Second-order bounds on the dipole moment μ_z of AuCN

AuCN is linear, in the order Au–C–N along z. It has Au–C = 1.94 Å and C–N = 1.16 Å. Ĥ is the Coulomb Hamiltonian of 10 electrons (22 more are frozen) in 9 orbitals: 1δ⁴ 3π⁴ 8σ² of Hartree–Fock (RHF) in def2-TZVP (whose core potential replaces a further 60 electrons, not counted in the labels), and the span of their 4 most occupied MP2 natural virtuals. Its rounded integrals define a finite-basis problem, not the continuum one. Energies are in Eh, with totals counted from E(RHF) = −227.125 Eh. The Fock levels are 1δ −0.523, 3π −0.429, 8σ −0.429, 4π 0.345 and 5π 0.695. Percentages are uncertified weights of vectors in excitations i → a of the RHF determinant (only the largest are listed).

ψ is the lowest of 1374 ¹A₁ states (in C₂v), and A is the dipole moment μ_z, Σqz over all charges q, about the centre of nuclear charge (in D). Operators are projected on these states. Enclose ⟨A⟩ in ψ with a width quadratic in the error of the trial states φ: configuration interaction truncated by excitation rank. A sharp floor under the second level may be used. Bounds are rounded outwards. Widths are taken from the printed bounds; other table entries, intermediate steps and diagnostics use unrounded values.

As exceptions, shares of the width and ratios quoted in the text come from the printed numbers. The bound s on the sine of φ's angle to ψ is rounded up.

The one-electron matrix of A has the rounded eigenvalues −12.6 (×2), −6.71 (×2), −1.34, 0.56 (×2), 1.76 (×2), and the frozen electrons add 25.15. Filling the unrounded ones from either end with 5 pairs gives A₋ = −54.8 ≤ A ≤ A₊ = 31.8. The second ¹A₁ level (97% 3π → 4π), rounded down, is β = 0.339. A verified Cholesky factorization of Ĥ − β plus a rank-one term proves that only ψ lies below it (this step needs the whole matrix, and is not timed below). Let E and a be the means in φ, r = (Ĥ − E)φ, σ = ‖r‖ and f = (A − a)φ. By Temple and Eckart, the sine of φ's angle to ψ is at most s = σ/√(σ² + (β − E)²).

For x ⊥ φ, subtracting [Ĥ, |x⟩⟨φ| − |φ⟩⟨x|] from A leaves ⟨A⟩ unchanged since ψ is an eigenstate (the hypervirial theorem). In φ, the mean becomes a′ = a − 2⟨r, x⟩ and the spread ρ = ‖f − Kx‖, where K is Ĥ − E projected off φ. Splitting ψ along and across φ then puts ⟨A⟩ between a′ ∓ 2sρ + s²(A∓ − a′ ∓ 2σ‖x‖), and solving Kx ≈ f removes the term linear in s.

CISDTQ5 has E = −0.0769 and σ = 0.01037, so s = 0.01037/√(0.01037² + 0.4159²) ≈ 0.0250. It has a = −7.5907, ‖f‖ = 4.737 and ⟨r, f⟩ = 1.43×10⁻⁵. On f, K has mean 0.71544 and root mean square 0.71987, so the best multiple is x = (0.71544/0.71987²) f = 1.38 f, with ρ = 4.737×√(1 − (0.71544/0.71987)²) ≈ 0.525. With x minimizing ρ among m vectors f, Kf, …:
m | ms | ρ | ‖x‖ | a′ | 2sρ | lower | upper
0 | – | 4.74 | 0 | −7.5907 | 0.236 | −7.86 | −7.33
1 | 4 | 0.525 | 6.54 | −7.5908 | 0.0261 | −7.65 | −7.54
2 | 7 | 0.145 | 6.65 | −7.5910 | 0.00722 | −7.628 | −7.559
4 | 10 | 0.0273 | 6.66 | −7.5909 | 0.00136 | −7.622 | −7.564
8 | 14 | 0.00207 | 6.66 | −7.5909 | 0.000103 | −7.621 | −7.566
16 | 22 | 1.49×10⁻⁵ | 6.66 | −7.5909 | 7.42×10⁻⁷ | −7.621 | −7.566

At m = 4 the bounds are −7.5909 − 0.00136 − 0.000621×(47.21 + 0.14) and −7.5909 + 0.00136 + 0.000621×(39.39 + 0.14). The two terms in ρ are then 4.7% of the width, against 89% at m = 0. The last x is 90% 3π → 4π and 8.2% 3π³ → 4π³, and its largest contributions to a′ − a are −6.3×10⁻⁵ (1δ 3π⁴ 8σ → 4π⁴ 5π²), −6.2×10⁻⁵ (1δ² 3π⁴ → 4π⁴ 5π²) and −1.9×10⁻⁵ (3π⁴ 8σ² → 4π⁴ 5π²).

Diagonalization gives −7.59092, from which these errors are counted. Each row uses the first m within 15% of its best width, and the last column divides its width by 0.0837, the distance from RHF's −7.5072 to the uncertified true −7.5909 (A₋ or A₊ marks a bound no better than that):
φ | dimension | σ | s | error of a | of the last a′ | width at m = 0 | m used | lower | upper | relative width
RHF | 1 | 0.328 | 0.696 | 0.084 | 0.023 | 60 | 1 | −37 | 18 | 660
CISD | 67 | 0.0826 | 0.197 | −0.015 | 0.0034 | 7.3 | 2 | −9.6 | −5.9 | 44
CISDT | 279 | 0.0814 | 0.194 | 0.014 | 0.0020 | 7.1 | 2 | −9.5 | −5.9 | 43
CISDTQ | 732 | 0.0106 | 0.0256 | −0.00027 | 2.2×10⁻⁵ | 0.55 | 4 | −7.624 | −7.563 | 0.73
CISDTQ5 | 1116 | 0.0104 | 0.0250 | 0.00018 | 1.1×10⁻⁵ | 0.53 | 4 | −7.622 | −7.564 | 0.69
CISDTQ56 | 1328 | 0.000540 | 0.00130 | −6.5×10⁻⁷ | 3.7×10⁻⁸ | 0.026 | 8 | −7.59101 | −7.59084 | 0.0020

From CISD to CISDTQ56, s falls 150-fold, the plain width 280-fold and the corrected one 22000-fold. The RHF value, −7.507175, is first excluded by CISDTQ, and CISDTQ56 proves that correlation in this space lowers ⟨A⟩ by 0.08366 to 0.08384 D. ⟨A⟩ is negative, as CISD is the first to prove, so that the N end is the negative one. Of the uncertified shift, −0.0837, changes of occupation (chiefly 1δ −0.007, 3π −0.097, 8σ −0.009, 4π +0.095 and 5π +0.018) supply 0.0247. The other −0.1084 is off-diagonal, A_pq times the density matrix, with its largest terms from 4π–5π (4×2.93×(−0.00684) ≈ −0.080) and 3π–4π (4×3.07×(−0.00231) ≈ −0.028).